Heat-bath dynamics of the paths of a 4-state Markov chain

A doubly infinite sequence of the letters a, b, c, d is a stationary Markov chain, whose transition matrix is [[5,1,0,0], [2,1,2,1], [1,2,2,1], [0,1,2,3]]/6. At rate 1 each site is redrawn given all the others. Bound the generator's gap Δ in equilibrium.

All bounds are rounded outwards (lower ones down, upper ones up). The percentage width comes from the printed bounds, as does the factor after “at least”, which is rounded down.

Minus the generator is H = Σhᵢ, with projectors hᵢ = 1 − (conditional average over site i). In each context, with a dot for that site, the odds of a:b:c:d are
25:2:0:0 in a·a
5:1:0:0 in a·b
5:1:1:0 in b·a
2:1:4:1 in b·b
0:1:2:1 in b·c
0:1:2:3 in b·d d·c
5:4:2:0 in c·a
1:2:4:1 in c·b
0:2:2:1 in c·c
0:2:2:3 in c·d
0:1:1:0 in d·a
0:1:4:3 in d·b
0:1:2:9 in d·d
Elsewhere its value is forced.
The moves connect all fillings of 2 or more sites, so only constants are invariant.

Path coupling gives Δ ≥ κ if a one-site difference between two copies always heals faster, by κ, than it spreads. The same update rule extends to forbidden configurations, so the copies may pass through those. The difference heals at rate 1, and spreads at the total variation by which it shifts a neighbour's law. When the site beyond is a, b, c, d, that is:
difference | left | right | worst total
a/b | 5/54, 27/56, 39/88, 3/8 | 40/189, 5/8, 3/4, 5/6 | 221/168
a/c | 25/27, 5/7, 5/11, 1/2 | 140/297, 17/24, 3/5, 5/7 | 310/189
a/d | 25/27, 5/7, 41/77, 3/4 | 25/27, 7/8, 5/6, 11/12 | 50/27
b/c | 5/6, 1/4, 9/40, 1/6 | 20/77, 1/8, 3/20, 5/42 | 505/462
b/d | 5/6, 5/12, 19/56, 3/8 | 5/7, 1/4, 1/4, 1/4 | 65/42
c/d | 0, 1/4, 8/35, 1/4 | 5/11, 1/4, 3/10, 9/28 | 31/44
So κ = 1 − 50/27 = −23/27, which fails.

H² is H plus anticommutators, and only nearby ones can be negative. They obey {hᵢ,hⱼ} ≥ −c(hᵢ + hⱼ), with c the largest canonical correlation below 1 between the two sites, given the rest. The leading cases, one for each nonzero value:
context | joint weights | c²
a··b | [[25,5,0,0], [2,1,4,1], [0,0,0,0], [0,0,0,0]] | 0.575
a··c | [[0,5,0,0], [0,1,2,1], [0,0,0,0], [0,0,0,0]] | 5/8
a··d | [[0,5,0,0], [0,1,2,3], [0,0,0,0], [0,0,0,0]] | 25/36
b··a | [[25,2,0,0], [5,1,1,0], [5,4,2,0], [0,1,1,0]] | 232848x² − 83981x + 1110 = 0, x = 0.347
b··b | [[10,2,0,0], [2,1,4,1], [2,4,8,2], [0,1,4,3]] | 10752x³ − 6416x² + 364x − 3 = 0, x = 0.534
b··c | [[0,2,0,0], [0,1,2,1], [0,4,4,2], [0,1,2,3]] | 1440x² − 387x + 14 = 0, x = 0.226
b··d | [[0,2,0,0], [0,1,2,3], [0,4,4,6], [0,1,2,9]] | 2016x² − 591x + 20 = 0, x = 0.254
c··a | [[25,2,0,0], [20,4,4,0], [10,8,4,0], [0,2,2,0]] | 0.267
c··b | [[5,1,0,0], [4,2,8,2], [2,4,8,2], [0,1,4,3]] | 147840x³ − 61690x² + 3287x − 36 = 0, x = 0.357
d··a | [[0,0,0,0], [5,1,1,0], [5,4,2,0], [0,3,3,0]] | 1232x² − 377x + 5 = 0, x = 0.292
So c ≤ 5/6: H² ≥ (1 − 2c)H has coefficient −2/3 and fails.

The transfer matrix on a, b, c, d is [[5,1,0,0], [2,1,2,1], [1,2,2,1], [0,1,2,3]]/6. From (x − 1)(54x³ − 45x² + 3x + 1) = 0 its top eigenvalue is 1, with left vector (14, 5, 4, 3) and right (1, 1, 1, 1). So P(aa) = 35/78, P(ab) = 7/78, P(ba) = 5/78, P(bb) = 5/156, P(bc) = 5/78, P(bd) = 5/156, P(ca) = 1/39, P(cb) = 2/39, P(cc) = 2/39, P(cd) = 1/39, P(db) = 1/52, P(dc) = 1/26, P(dd) = 3/52.

Upper bounds. A test function Σₓe^(ikx)uₓ gives Δ ≤ f/S, its Dirichlet form over its variance, per site. Below, [w] is 1 where the string w occurs and 0 elsewhere. For u = [a] − [d] at k = 0, f sums probability × rate × |change|² over one direction of each move that contributes: (d→c)b 1/52 × 1/2 × 1; a(b→a)a 7/234 × 25/27 × 1; a(b→a)b 7/468 × 5/6 × 1; b(b→a)a 5/468 × 5/7 × 1; b(b→a)b 5/936 × 1/4 × 1; b(c→a)a 5/468 × 5/7 × 1; b(c→a)b 5/234 × 1/4 × 1; b(d→a)b 5/936 × 1/4 × 4; b(d→b)b 5/936 × 1/8 × 1; b(d→b)c 5/468 × 1/4 × 1; b(d→b)d 5/312 × 1/6 × 1; b(d→c)c 5/468 × 1/2 × 1; b(d→c)d 5/312 × 1/3 × 1; c(b→a)a 2/117 × 5/11 × 1; c(b→a)b 1/117 × 1/8 × 1; c(c→a)a 1/117 × 5/11 × 1; c(c→a)b 2/117 × 1/8 × 1; c(d→a)b 1/234 × 1/8 × 4; c(d→b)b 1/234 × 1/4 × 1; c(d→b)c 1/117 × 2/5 × 1; c(d→b)d 1/78 × 2/7 × 1; c(d→c)c 1/117 × 2/5 × 1; c(d→c)d 1/78 × 2/7 × 1; d(d→b)b 1/104 × 1/8 × 1; d(d→b)c 1/52 × 1/6 × 1; d(d→b)d 3/104 × 1/12 × 1; d(d→c)c 1/52 × 1/3 × 1; d(d→c)d 3/104 × 1/6 × 1. S is the Fourier sum of the covariances at all distances, and both come from unrounded values. The best few distinct bounds from each length of string, with k the best multiple of π/2 or π/3 for each u:
u | mean | covariance at distance 0, 1, … | k | S | f | Δ ≤
[a] | 7/13 | 42/169, 161/1014, 77/676 | 0 | 3024/2197 | 0.0788 | 0.0573
[a] − [b] | 9/26 | 413/676, 35/169, 329/2028 | 0 | 2.15 | 0.309 | 0.144
[a] − [c] | 5/13 | 92/169, 331/1014, 1349/6084 | 0 | 6052/2197 | 0.2099 | 0.0762
[a] − [d] | 11/26 | 321/676, 166/507, 1433/6084 | 0 | 2.81 | 0.144 | 0.0513
[aa] | 35/78 | 1505/6084, 175/1014, 0.110 | 0 | 1.376 | 0.1502 | 0.110
[dd] | 3/52 | 147/2704, 69/2704, 15/1352 | 0 | 0.169 | 0.0598 | 0.354
Optimizing u on 2, 3, 4, 5 sites (9, 30, 99, 327 parameters, 0.4 s) gives Δ ≤ 0.0395, 0.0362, 0.0357, 0.0355 at k = 0.

Lower bounds. Let εₘ be the least nonzero level of m consecutive terms with the worst fixed boundary. Terms more than 1 apart commute, so their products are ≥ 0, and ‖h‖ ≤ 1. Squaring the block and adding its translates, as Knabe did, then gives Δ ≥ (mεₘ − 1)/(m − 1), which no length below makes positive. A semidefinite program also finds a γ for which H² − γH splits into positive m-term pieces and positive distant products, so Δ ≥ γ.
m | largest matrix | εₘ ≥ | that boundary | unknowns in the program | γ | seconds
2 | 13 | 1/6 | a…d | 42 | fails (≈ −0.16) | 0.06
3 | 43 | 0.1418 | a…d | 618 | fails (≈ −0.0049) | 0.3
4 | 142 | 0.1072 | b…b | 7288 | 0.0227 | 61

So 0.0227 ≤ Δ ≤ 0.0355, a width of 36% of the upper bound. The level ε₄ exceeds Δ by a factor of at least 3.0.